Frustrating spins 1/2 and 1 on a pair of butterflies linked at the bodies

Sites 1, 2, 7 have spin s = 1/2; sites 3, 4, 5, 6, 8 have spin s = 1. H = Σ J Sᵢ·Sⱼ over 12 bonds:
J = 4 on 1–5, 2–6
J = 1 on 1–3, 1–4, 2–3, 2–4, 5–7, 5–8, 6–7, 6–8
J = x on 1–2, 5–6
As x rises from 0, bound the first point x* at which the ground state's total spin changes.

Bounds are rounded outwards (lower ones down, upper ones up), and the intercepts and slopes of the states' lines are rounded up. Percentages come from the printed bounds.

Write H = A + xB. For x ≤ 0, Lieb–Mattis applies to the sublattices {1,2,7,8} and {3,4,5,6}, of spins 3×1/2 + 1 = 5/2 and 4×1 = 4, so S = 3/2. Let E be the lowest energy with S = 3/2, and F that of the other 6 sectors. Certified diagonalization (<0.1 s) gives, at x = 0:
S | multiplets | energy ≥ | slope ⟨B⟩ ≤
1/2 | 72 | −12.191 | 0.827
3/2 | 106 | −12.810 | 0.901
5/2 | 94 | −11.922 | 0.819
7/2 | 58 | −10.085 | 0.744
9/2 | 25 | −7.027 | 0.628
The 2 sectors left out have energy ≥ 0.816.

Split B into solvable pieces:
  S₁·S₂ ≥ −(1/2)×(1/2 + 1) = −0.75
  S₅·S₆ ≥ −1×(1 + 1) = −2
So B ≥ −0.75 − 2 = −2.75. By Weyl, F ≥ −12.191 − 2.75x while E's state at x = 0 gives E ≤ −12.809 + 0.901x, so x* ≥ 0.618/3.651 ≥ 0.169.

E and F are concave, so they lie above their chords and below their states' lines ⟨A⟩ + x⟨B⟩. The spin holds while one of E's lines is under F's chords, and has changed once one of F's lines is under E's chords. A coarse scan first finds the spin changed at x = 2, so start there.
x = 2: E ≥ −11.958 with line −8.922 − 1.517x, and F ≥ −12.117 (S = 1/2) with line −9.157 − 1.479x.
  −12.809 + 0.901x minus F's chord is −0.618 at 0 and 1.11 at 2, so x* ≥ 2×0.618/1.728 ≥ 0.71.
  −9.157 − 1.479x minus E's chord is 3.653 at 0 and −0.157 at 2, so x* ≤ 2×3.653/3.81 ≤ 1.92.
x = 1: E ≥ −12.032 with line −12.65 + 0.62x, and F ≥ −11.518 (S = 1/2) with line −11.996 + 0.48x.
  [0, 1] is safe: at worst, where two of E's lines meet at 0.159/0.281, −12.299 < −11.811.
  −12.65 + 0.62x minus F's chord is −0.512 at 1 and 0.707 at 2, so x* ≥ 1 + 1×0.512/1.219 ≥ 1.42.
  −9.157 − 1.479x minus E's chord is 1.396 at 1 and −0.157 at 2, so x* ≤ 1 + 1×1.396/1.553 ≤ 1.90.
x = 1.7: E ≥ −11.715 with line −12.156 + 0.261x, and F ≥ −11.682 (S = 1/2) with line −9.267 − 1.419x.
  [1, 1.7] is safe: at worst, at 1.7, −11.712 < −11.682.
  −12.156 + 0.261x minus F's chord is −0.0303 at 1.7 and 0.483 at 2, so x* ≥ 1.7 + 0.3×0.0303/0.5133 ≥ 1.717.
  −9.267 − 1.419x minus E's chord is 0.0357 at 1.7 and −0.147 at 2, so x* ≤ 1.7 + 0.3×0.0357/0.1827 ≤ 1.759.
x = 1.78: E ≥ −11.696 with line −12.066 + 0.209x, and F ≥ −11.796 (S = 1/2) with line −9.24 − 1.435x.
  −12.156 + 0.261x minus F's chord is −0.0303 at 1.7 and 0.10458 at 1.78, so x* ≥ 1.7 + 0.08×0.0303/0.13488 ≥ 1.7179.
  −9.24 − 1.435x minus E's chord is 0.0355 at 1.7 and −0.0983 at 1.78, so x* ≤ 1.7 + 0.08×0.0355/0.1338 ≤ 1.7213.

So 1.7179 ≤ x* ≤ 1.7213. The width is 0.20% of the lower end, and Weyl's bound reached 9.8% of that end. To first order in x, S = 1/2 would cross at (−12.191 + 12.81)/(0.901 − 0.827) ≈ 8.36. Classical spins start to cant near 0.957. Further diagonalization finds a ground state with S = 1/2 at x = 1.73, 2, 3, 5 and 10.